BeB⁸⁺ at a bond length of 0.25: a moment bootstrap for the energy, and which identities to add

An electron moves around two fixed nuclei on the z axis: A, of charge 5, at z = −0.125, and B, of charge 4, at z = 0.125. The boron nucleus is A, not B. The electron's distances are a from A and b from B. E is the ground-state energy. In atomic units, without the constant Coulomb energy between A and B,
  H = −∇²/2 + V, with V = −5/a − 4/b.
A large variational calculation gives E ≈ −28.4036 (computed), and the continuum starts at 0. The task is to prove a lower bound without a basis set.

Use the prolate spheroidal coordinates λ = 4(a + b) and μ = 4(a − b), and let p = λ² − μ², so that λ ≥ 1, −1 ≤ μ ≤ 1 and V = 8μ/p − 72λ/p. The lowest state is unique and has no nodes, so it is a function of λ and μ. With Δ = ∇²,
  |∇λ|² = 64(λ² − 1)/p, |∇μ|² = 64(1 − μ²)/p, ∇λ·∇μ = 0, Δλ = 128λ/p, Δμ = −128μ/p.

Let ψ be the lowest state, ⟨X⟩ the mean of X with weight |ψ|², and g = ∇ ln ψ. For any function f, ⟨f(H − E)⟩ = 0, which after integrating by parts reads
  ⟨f|g|²/2 + f(V − E) − Δf/4⟩ = 0.
For any vector field Y, integrating by parts gives
  ⟨Y·g + div Y/2⟩ = 0,
where div(h∇v) = ∇h·∇v + hΔv. Here Y and ∇f must stay bounded near the charges, have no jumps, and grow at most like a power, so that no boundary term is left. The bootstrap keeps a few of these identities, forgets that they come from a wave function, and allows any probability distribution of the configuration and of g that satisfies them. The bound is the lowest energy of any allowed distribution. An identity that this distribution already satisfies can't improve it alone. One that it violates may not either, if other distributions tie with it. To prove a bound, add the identities with multipliers, so that f and Y become sums. Completing the square in g gives
  ⟨f(V − E) − Δf/4 + div Y/2 − |Y|²/(2f)⟩ ≤ 0, provided that f ≥ 0.
So if the function in these brackets is nowhere negative with E₀ in place of E, then (E − E₀)⟨f⟩ ≥ 0, and E ≥ E₀. “Proved” means that this was verified rigorously for all configurations by Bernstein subdivision. Proved bounds are rounded down, and the gaps and their percentages come from the bounds and E as printed. Limits are for ε → 0⁺, and a vanishing probability can still add to a mean that is large there. The distributions are rounded, so they meet even the kept identities only to within about 3% of their terms.

Each round scans a list of 16 simple identities for single additions, taking each f with its matching Y. It also looks for groups, by adding all the identities up to some degree and, if they gain, dropping the least useful in turn. It sets aside additions that gain too little, are numerically doubtful, or would bring more than 6 new identities or 17 in all. Of the rest it keeps the one with the largest estimate of ln(old gap/new gap)/(n + 1), even if another has a better bound. Here n is the number of identities added, and the gap is to the computed E. Any other additions shown are picked afterwards, and only if their bounds are worse and don't nearly tie. The tests on the distributions also come afterwards, and play no part in the choice.

Start with (1) and (2):
  (1) f = 1: ⟨|g|²⟩/2 + 8⟨μ/p⟩ − 72⟨λ/p⟩ − E = 0.
  (2) Y = ∇λ: ⟨∇λ·g⟩ + 64⟨λ/p⟩ = 0.
With f = 1 and Y = 1.25∇λ, E ≥ −50 is proved, which leaves a gap of 22 to the computed E.
The allowed distribution with the lowest energy is about this one (computed), which no wave function has:
  probability 1 at λ = 1/ε + 1, μ = 0 (far away, in the midplane), with g = −1.25∇λ
  probability 2.5ε at λ = 1, μ = ε − 1 (at A), with g = −1.25∇λ

Round 1. Some of the candidate identities, tested on this distribution with E = −50:
  (3) f = μ²: ⟨μ²|g|²⟩/2 − 32⟨1/p⟩ + 96⟨μ²/p⟩ − 72⟨λμ²/p⟩ + 8⟨μ³/p⟩ − E⟨μ²⟩ = 0.
    Here the left side is 0 − 40 + 120 − 90 − 10 + 0 ≈ −20.
  (4) Y = μ²∇λ: ⟨μ²∇λ·g⟩ + 64⟨λμ²/p⟩ = 0.
    Here the left side is 0 + 80.0 ≈ 80.0.
  (5) f = λ: ⟨λ|g|²⟩/2 − 32⟨λ/p⟩ − 72⟨λ²/p⟩ + 8⟨λμ/p⟩ − E⟨λ⟩ = 0.
    Here the left side tends to +∞.
  (6) Y = λ∇λ: ⟨λ∇λ·g⟩ + 96⟨λ²/p⟩ − 32⟨1/p⟩ = 0.
    Here the left side tends to −∞.
  (7) Y = ∇μ: ⟨∇μ·g⟩ − 64⟨μ/p⟩ = 0.
    Here the left side is 0 + 80.0 ≈ 80.0.
  (8) Y = μ²∇μ: ⟨μ²∇μ·g⟩ + 64⟨μ/p⟩ − 128⟨μ³/p⟩ = 0.
    Here the left side is 0 − 80 + 160 ≈ 80.
Adding identities to those kept so far would give (computed):
  (5) and (6): E ≥ −47.3
  (7): E ≥ −40.5
  (3) and (4): E ≥ −31.5
  (8): E ≥ −40.5
Keep (3) and (4). Leaving one of them out would give, for example (computed):
  (3) alone: no gain (meaning under about 1% of what is left to gain)
  (4) alone: no gain
With f = 1 + 0.53μ² and Y = (0.93 + 0.5μ²)∇λ, E ≥ −31.6 is proved, which leaves a gap of 3.2.
The allowed distribution with the lowest energy is about this one (computed), which no wave function has:
  probability 0.69 at λ = 1.67, μ = −0.15 (0.19 from A), with g = −0.93∇λ
  probability 0.31 at λ = 1.67, μ = −1 (on the axis, 0.084 from A), with g = −0.935∇λ

Round 2. Some of the candidate identities, tested on this distribution with E = −31.6:
  (7) as above.
    Here the left side is 0 + 13.5 ≈ 13.5.
  (9) Y = μ∇λ: ⟨μ∇λ·g⟩ + 64⟨λμ/p⟩ = 0.
    Here the left side is 22.5 − 22.5 ≈ 0.0.
  (10) Y = λ∇μ: ⟨λ∇μ·g⟩ − 64⟨λμ/p⟩ = 0.
    Here the left side is 0 + 22.5 ≈ 22.5.
Adding identities to those kept so far would give (computed):
  (7): E ≥ −29.8
  (9): no gain
  (10): E ≥ −30.1
Keep (7). With f = 1 + 0.365μ² and Y = (0.9 + 0.33μ²)∇λ + 0.17∇μ, E ≥ −29.88 is proved, which leaves a gap of 1.5.
The allowed distribution with the lowest energy is about this one (computed), which no wave function has:
  probability 0.69 at λ = 1.71, μ = 0.13 (0.20 from B), with g = −0.9∇λ − 0.17∇μ
  probability 0.22 at λ = 1.7, μ = −1 (on the axis, 0.088 from A), with g = −0.901∇λ − 0.12∇μ
  probability 0.09 at λ = 1.71, μ = 1 (on the axis, 0.089 from B), with g = −0.901∇λ − 0.12∇μ

Round 3. Some of the candidate identities, tested on this distribution with E = −29.88:
  (5) as above.
    Here the left side is 34.3 − 21.9 − 84.0 − 0.5 + 51.0 ≈ −21.1.
  (11) f = λ²: ⟨λ²|g|²⟩/2 + 32⟨1/p⟩ − 96⟨λ²/p⟩ − 72⟨λ³/p⟩ + 8⟨λ²μ/p⟩ − E⟨λ²⟩ = 0.
    Here the left side is 59 + 13 − 112 − 143 − 0.9 + 87 ≈ −97.
  (6) as above.
    Here the left side is −75 + 112 − 13 ≈ 24.
  (9) as above.
    Here the left side is 4.08 − 4.17 ≈ −0.09.
  (12) f = μ: ⟨μ|g|²⟩/2 + 32⟨μ/p⟩ − 72⟨λμ/p⟩ + 8⟨μ²/p⟩ − E⟨μ⟩ = 0.
    Here the left side is −1.81 − 1.24 + 4.69 + 1.34 − 1.20 ≈ 1.78.
Adding identities to those kept so far would give (computed):
  (5) and (11): E ≥ −29.31
  (5) and (6): E ≥ −29.73
  (9): no gain
  (9) and (12): E ≥ −29.72
Keep (5) and (11). Leaving one of them out would give, for example (computed):
  (11) alone: no gain
  (5) alone: no gain
With f = 1 − 0.064λ + 0.008λ² + 0.33μ² and Y = (0.79 + 0.3μ²)∇λ + 0.156∇μ, E ≥ −29.33 is proved, which leaves a gap of 0.93.
One more round was tried, but did not end in a better proved bound.

With 7 identities, the gap is 4.3% of the first one, and 3.3% of the binding energy.